Error bounds on the dipole moment μ_z of triplet BeC

BeC has a bond of 1.67 Å, with z pointing from Be to C. Ĥ is the Coulomb Hamiltonian of 6 electrons (4 more are frozen) in 8 orbitals: 3σ² 4σ² 1π² of Hartree–Fock (ROHF) in cc-pVTZ, and the 4 virtual combinations closest to the ANO-RCC-MB space. Its rounded integrals define a finite-basis problem, not the continuum one. Energies are in mEh, with totals counted from E(ROHF) = −52.269 Eh. The spin-averaged Fock levels are 3σ −729 (72% on C), 4σ −317 (61% on C), 1π −117 (81% on C), 5σ −4 (71% on Be), 2π 174 (81% on Be) and 6σ 493 (62% on Be). Percentages are uncertified weights of orbitals on atoms and, below, of vectors in excitations i → a of the ROHF determinant (only the largest are listed).

ψ is the lowest of 384 ³A₂ states (in C₂v), and A is the dipole moment μ_z, Σqz over all charges q, about the centre of nuclear charge (in D). Operators are projected on these states. Atomic orbitals are the valence ANO-RCC-MB functions, projected on the active orbitals and Löwdin-orthogonalized. Enclose ⟨A⟩ in ψ from the means E, a and standard deviations σ, Δ of Ĥ, A in trial states φ: configuration interaction truncated by excitation rank. A sharp floor under the second level may be used. Bounds are rounded outwards. Widths are taken from the printed bounds; other table entries, intermediate steps and diagnostics use unrounded values.

As an exception, ratios quoted in the text come from the printed numbers. Bounds on sin θ are rounded up, and the worst-case cos θ down.

The one-electron matrix of A has the rounded eigenvalues −5.75, −3.08 (×2), −1.48, 2.5, 4.89 (×2), 8.84, and the frozen electrons add 3.22. Filling the unrounded ones from either end with 4 up spins and 2 down spins gives A₋ = −19.1 ≤ A ≤ A₊ = 38.1. Shell by shell, ROHF gives 3.218 (frozen electrons) − 2×1.865 (3σ) + 2×0.031 (4σ) − 2×1.949 (1π) ≈ −4.35. The determinant's Δ² = 2×5.20² (4σ → 5σ) + 2×2.78² (1π → 2π) + 2×1.01² (4σ → 6σ) + … ≈ 8.51², and its σ² = 255² is 22% 4σ 1π → 5σ 2π, 17% 4σ² → 5σ² and 10% 3σ 1π → 2π 6σ. The second ³A₂ level (73% 4σ → 5σ), rounded down, is β = −29. A verified Cholesky factorization of Ĥ − β plus a rank-one term proves that only ψ lies below it (this step needs the whole matrix, and is not timed below).

Write ψ = φ cos θ + χ sin θ, with χ ⊥ φ. Any admixture of levels above β adds to the spread of φ's energy, so (Temple, Eckart) tan θ ≤ σ/(β − E), which for CISDT is 66.50/(−29 + 100.6): at worst, sin θ = 0.681 and cos θ = 0.7322. If B ⪰ 0 has mean b in φ, Cauchy–Schwarz gives ⟨B⟩ ≥ ⟨ψ|B|φ⟩²/b ≥ (b cos θ − Δ sin θ)²/b for a positive bracket (Weinhold). Here a = −1.59 and Δ = 5.665. For B = A + 19.1 the bracket is 17.51×0.7322 − 5.665×0.681 = 8.96, so ⟨A⟩ ≥ −19.1 + 8.96²/17.51 ≈ −14.6. For B = 38.1 − A the bracket is 39.69×0.7322 − 5.665×0.681 = 25.20, so ⟨A⟩ ≤ 38.1 − 25.20²/39.69 ≈ 22.1.

The same steps for each trial state, with the milliseconds taken to find it, give:
φ | dimension | ms | E | σ | a | Δ | sin θ ≤ | lower | upper
ROHF | 1 | <0.1 | 0.0 | 255 | −4.348 | 8.51 | no bound, as E > β | – | –
CIS | 15 | 0.2 | −13.0 | 238 | −2.255 | 8.10 | no bound, as E > β | – | –
CISD | 85 | 0.6 | −94.2 | 113 | −1.44 | 6.16 | 0.867 | −18.5 | 32.9
CISDT | 227 | 3 | −100.6 | 66.5 | −1.59 | 5.66 | 0.681 | −14.6 | 22.1
CISDTQ | 349 | 5 | −103.3 | 22.2 | −1.45 | 5.59 | 0.287 | −5.9 | 4.8
CISDTQ5 | 383 | 7 | −103.5 | 0.344 | −1.46 | 5.58 | 0.00462 | −1.52 | −1.40

The ROHF value, −4.348, is first excluded by CISDTQ5, and that proves that correlation in this space raises ⟨A⟩ by 2.82 to 2.95 D. ⟨A⟩ is negative, as CISDTQ5 is the first to prove, so that the C end is the negative one. The width at CISDTQ5 is 4.2% of 2.89, the distance from ROHF's −4.35 to the uncertified true −1.46.

Diagonalization (uncertified) gives E₀ = −103.53 and ⟨A⟩ = −1.462, and locates the slack. For some of the trial states, the table compares the bound on sin θ that an exact E₀ would allow with the true value, and then shows what the error χ is made of and how much it changes ⟨A⟩:
φ | E − E₀ | Eckart's √((E − E₀)/(β − E₀)) | true sin θ | χ | unsigned cosine of χ and (A − a)φ | linear term, sin 2θ ⟨χ, Aφ⟩ | ⟨A⟩ − a
CISDT | 2.9 | 0.20 | 0.051 | 81% quadruples | 0.20 | 0.12 | 0.13
CISDTQ | 0.22 | 0.055 | 0.011 | 88% 5-fold excitations | 0.072 | −0.0088 | −0.0071
CISDTQ5 | 3.8×10⁻⁵ | 0.00072 | 0.00011 | 94% 6-fold excitations | 0.045 | 5.7×10⁻⁵ | 5.8×10⁻⁵

At CISDTQ, the bound on sin θ is 26 times the truth: it allows for an error only 74.5 above E₀, while the root-mean-square excitation is 2050. For CISDTQ, (A − a)φ is 69% singles and χ mainly 5-fold excitations, and taking the two as parallel overstates the linear term 14-fold.

With CISDTQ5's sin θ ≤ 0.00462, other observables are bounded too:
observable | range | ROHF | a | Δ | lower | upper
spin population of C, n↑ − n↓ on that atom for the largest S_z | [−2, 4] | 1.622 | 1.981 | 0.840 | 1.973 | 1.990
spatial extent, Σr² over the 6 active electrons, about the centre of nuclear charge (in a₀²) | [26, 82.6] | 38.91 | 41.36 | 6.50 | 41.30 | 41.43

Varying Be–C, with new orbitals, CISDTQ5 gives:
Be–C | β − E | σ | sin θ ≤ | range | a | Δ | lower | upper
1.50 Å | 69 | 1.06 | 0.0155 | [−17.6, 35.2] | −1.17 | 5.36 | −1.34 | −0.99
1.67 Å | 75 | 0.344 | 0.00462 | [−19.1, 38.1] | −1.46 | 5.58 | −1.52 | −1.40
2.00 Å | 82 | 1.32 | 0.0161 | [−22.1, 44] | −1.69 | 5.95 | −1.89 | −1.49
2.30 Å | 88 | 0.790 | 0.00902 | [−24.8, 49.4] | −1.48 | 6.18 | −1.60 | −1.36
2.70 Å | 94 | 0.251 | 0.00268 | [−28.5, 56.6] | −0.739 | 5.99 | −0.771 | −0.706